A two-dimensional donor with Rashba and Dresselhaus couplings, in an in-plane Zeeman field

In effective atomic units, H = ½p² + 0.75σ_xp_y − 0.25σ_yp_x − 0.1σ_x − 1/r, with Pauli matrices σ. The Rashba and Dresselhaus constants are 0.5 and 0.25, with x along [110]. Enclose E, the lowest level with odd parity under x → −x combined with σ_x, in the 2D continuum.

Bounds, including intermediate ones, are rounded outwards (lower ones down, upper ones up), and each ε up to which W ≥ 0 is proved is rounded down. Gaps and percentages come from the printed numbers.

Without the attraction, H₀ has the lowest band ½p² − √((0.75p_y − 0.1)² + (0.25p_x)²). At its minimum the spin lies along the field, and the energy is E₀ = −0.75²/2 − 0.1 = −0.38125. Below, a label (m, spin) stands for its normalized projection on the mirror sector, so that m = 0 with ↑ has the spinor (|↑⟩ − |↓⟩)/√2.

Absorbing the coupling into a matrix gauge field costs at most (0.0625 + 0.5625)/2, so the diamagnetic inequality gives E ≥ −2 − 0.3125 − 0.1 = −2.4125. Giving 0.36p² to the attraction puts its lowest level in this sector, n = 1/2, at −2/0.72. Then the band of H₀ − 0.36p² starts at −0.75²/0.56 − 0.1 ≥ −1.105. Together, E ≥ −3.883. From above, the trial function e^(−λr) with n, m, spin = 1/2, 0, ↑ has ⟨H⟩ = 0.5λ² − 2λ + 0.1, and λ = 2 gives E ≤ −1.9.

To prove E ≥ ε, show that H − ε has no negative eigenvalue. For a share t of the kinetic energy, write H − ε = [t(p² + λ²)/2 − 1/r] + W. The bracket is diagonal in the Sturmians, which are Coulomb functions with the common exponent λ and ⟨1/r⟩ = 1. Its entries are tλn − 1, with n = radial nodes + |m| + ½, so only the first few are negative. If W ≥ 0, then W ≥ WP(PWP)⁻¹PW for any projector P (Aronszajn), and with P on a few Sturmians that leaves a finite matrix. For one function φ, with w = ⟨s, Wφ⟩ on each Sturmian s, the determinant changes sign, so that one negative eigenvalue is lifted, if ⟨φ, Wφ⟩ + Σw²/(tλn − 1) < 0. Sturmians left out of a table have w = 0.

Take t = 0.62, λ = 2.2 and ε = −2.38. Then the band of H₀ − 0.31p² starts at −0.75²/0.76 − 0.1 ≥ −0.84014. That is at least ε + tλ²/2 = −0.8796, so W ≥ 0. For the single Sturmian φ with n, m, spin = 1/2, 0, ↑,
  Wφ = [0.418/r − 0.04 + 0.75σ_xp_y − 0.25σ_yp_x − 0.1σ_x]φ.
The table has each operator's element between s and φ at λ = 1. By scaling, w is their sum with the weights −0.04/2.2 ≈ −0.018182, 0.75, −0.25 and −0.1/2.2 ≈ −0.045455, plus 0.418 for s = φ.
s (n, m, spin) | overlap | σ_xp_y | σ_yp_x | σ_x | w | tλn − 1 | w²/(tλn − 1)
1/2, 0, ↑ | 1/2 | 0 | 0 | −1/2 | 0.4316 | −0.318 | −0.5858
3/2, 0, ↑ | −1/2 | 0 | 0 | 1/2 | −0.01364 | 1.046 | 1.8e-4
3/2, 1, ↑ | 0 | −√2/4 | −√2/4 | 0 | −0.1768 | 1.046 | 0.02988
3/2, 1, ↓ | 0 | √2/4 | −√2/4 | 0 | 0.3536 | 1.046 | 0.1195
The last column and ⟨φ, Wφ⟩ = 0.4316 add up to −0.0046 < 0. That lifts the bracket's only negative entry, so E ≥ −2.38.

A mixture φ = Σ c·s does better, at t = 0.49, λ = 2.5 and ε = −2.23. Then the band of H₀ − 0.245p² starts at −0.75²/1.02 − 0.1 = −443/680. That covers ε + tλ²/2 = −0.69875. With ⟨X⟩ for ⟨s, Xφ⟩ at λ = 2.5,
  w = ⟨s, Wφ⟩ = 1.275·n·c − 0.895⟨1⟩ + 0.75⟨σ_xp_y⟩ − 0.25⟨σ_yp_x⟩ − 0.1⟨σ_x⟩.
s (n, m, spin) | c | ⟨1⟩ | ⟨σ_xp_y⟩ | ⟨σ_yp_x⟩ | ⟨σ_x⟩ | w | tλn − 1 | w²/(tλn − 1)
1/2, 0, ↑ | 15 | 3.200 | −1.061 | 0.3536 | −3.200 | 6.134 | −0.3875 | −97.10
3/2, 0, ↑ | −1 | −3.600 | 0 | 0 | 3.600 | 0.9495 | 0.8375 | 1.076
3/2, 1, ↑ | 1 | 0.6000 | −5.303 | −5.303 | −1.200 | −1.156 | 0.8375 | 1.596
3/2, 1, ↓ | −2 | −1.200 | 5.303 | −5.303 | 0.6000 | 2.492 | 0.8375 | 7.415
5/2, 0, ↑ | 0 | 0.40000 | 1.0607 | −0.35355 | −0.40000 | 0.5659 | 2.0625 | 0.16
5/2, 1, ↑ | 0 | −0.3464 | 0.6124 | 0.6124 | 0.6928 | 0.5469 | 2.0625 | 0.15
5/2, 1, ↓ | 0 | 0.6928 | −0.6124 | 0.6124 | −0.3464 | −1.198 | 2.0625 | 0.70
5/2, 2, ↑ | 0 | 0 | −1.732 | −1.732 | 0 | −0.8660 | 2.0625 | 0.36
5/2, 2, ↓ | 0 | 0 | 0.8660 | −0.8660 | 0 | 0.8660 | 2.0625 | 0.36
Here Σ cw = 84.92 and the last column sums to −85.28. Their total is negative, so E ≥ −2.23.

Now P takes all Sturmians with n ≤ N. The upper bound is Rayleigh–Ritz's in the same shells, with its own λ, and both are checked in interval arithmetic.
N | functions | λ | t | lower | upper | gap/binding | seconds, given λ
1/2 | 1 | 2.2 | 0.62 | −2.37 | −1.90 | 0.26 | 0.009
3/2 | 4 | 2.1 | 0.62 | −2.2162 | −2.194 | 0.012 | 0.009
5/2 | 9 | 2.1 | 0.62 | −2.20912 | −2.20803 | 6.0e-4 | 0.009
9/2 | 25 | 2.1 | 0.62 | −2.2087955 | −2.2087937 | 9.8e-7 | 0.01
The binding energy obeys 1.8275437 ≤ E₀ − E ≤ 1.8275455, and relative gaps use its lower end. The earlier lower bounds fall short of the best upper one by 11% (diamagnetic inequality), 92% (shared kinetic energy), 9.4% (one-function projection) and 1.2% (mixture).

Perturbation theory from −2 adds 0.1 at first order, and −0.3125 (|m| = 1) at second order. Its total, −2.21250, is below the best lower bound by 0.20% of the binding energy.

At N = 5/2 and λ = 2.1, a small t leaves more Sturmians with tλn < 1, and a large t makes W ≥ 0 fail sooner:
t | 1/(tλ) | W ≥ 0 is proved up to ε = | lower
0.06 | 7.94 | −0.532 | none found
0.2 | 2.38 | −0.893 | −2.2174
0.3 | 1.59 | −1.164 | −2.2116
0.62 | 0.768 | −2.208 | −2.20912
0.81 | 0.588 | −3.367 | −3.37

The best Ritz function's moments (uncertified), with the first trial's in brackets, are ⟨1/r⟩ ≈ 4.01 (4.00), ⟨r⟩ ≈ 0.499 (0.500), ⟨σ_xp_y⟩ ≈ −0.736 (0), ⟨σ_yp_x⟩ ≈ 0.221 (0) and ⟨σ_x⟩ ≈ −0.981 (−1.00). The weights of abs(m) = 0, 1 and 2 are 0.9011, 0.0960 and 0.0028, with the rest at higher abs(m).

Varying the Zeeman field:
Zeeman field | E₀ | binding at least | at most
0 | −9/32 | 2.0257 | 2.0258
0.05 | −0.33125 | 1.9266 | 1.9267
0.1 | −0.38125 | 1.8275 | 1.8276
0.2 | −0.48125 | 1.6296 | 1.6297
0.4 | −0.68125 | 1.2353 | 1.2354

The sector's lowest level of H + gσ_x is concave in g, and its slope is the mean ⟨σ_x⟩. So the chords between lower bounds at ±g and E ≤ −2.2087937 enclose that mean.
g | lower at g | lower at −g | mean ≥ | ≤
0.03 | −2.2382382 | −2.1793818 | −0.9815 | −0.9803
0.003 | −2.2117385 | −2.2058528 | −0.9816 | −0.9803
0.0003 | −2.2090898 | −2.2085012 | −0.987 | −0.975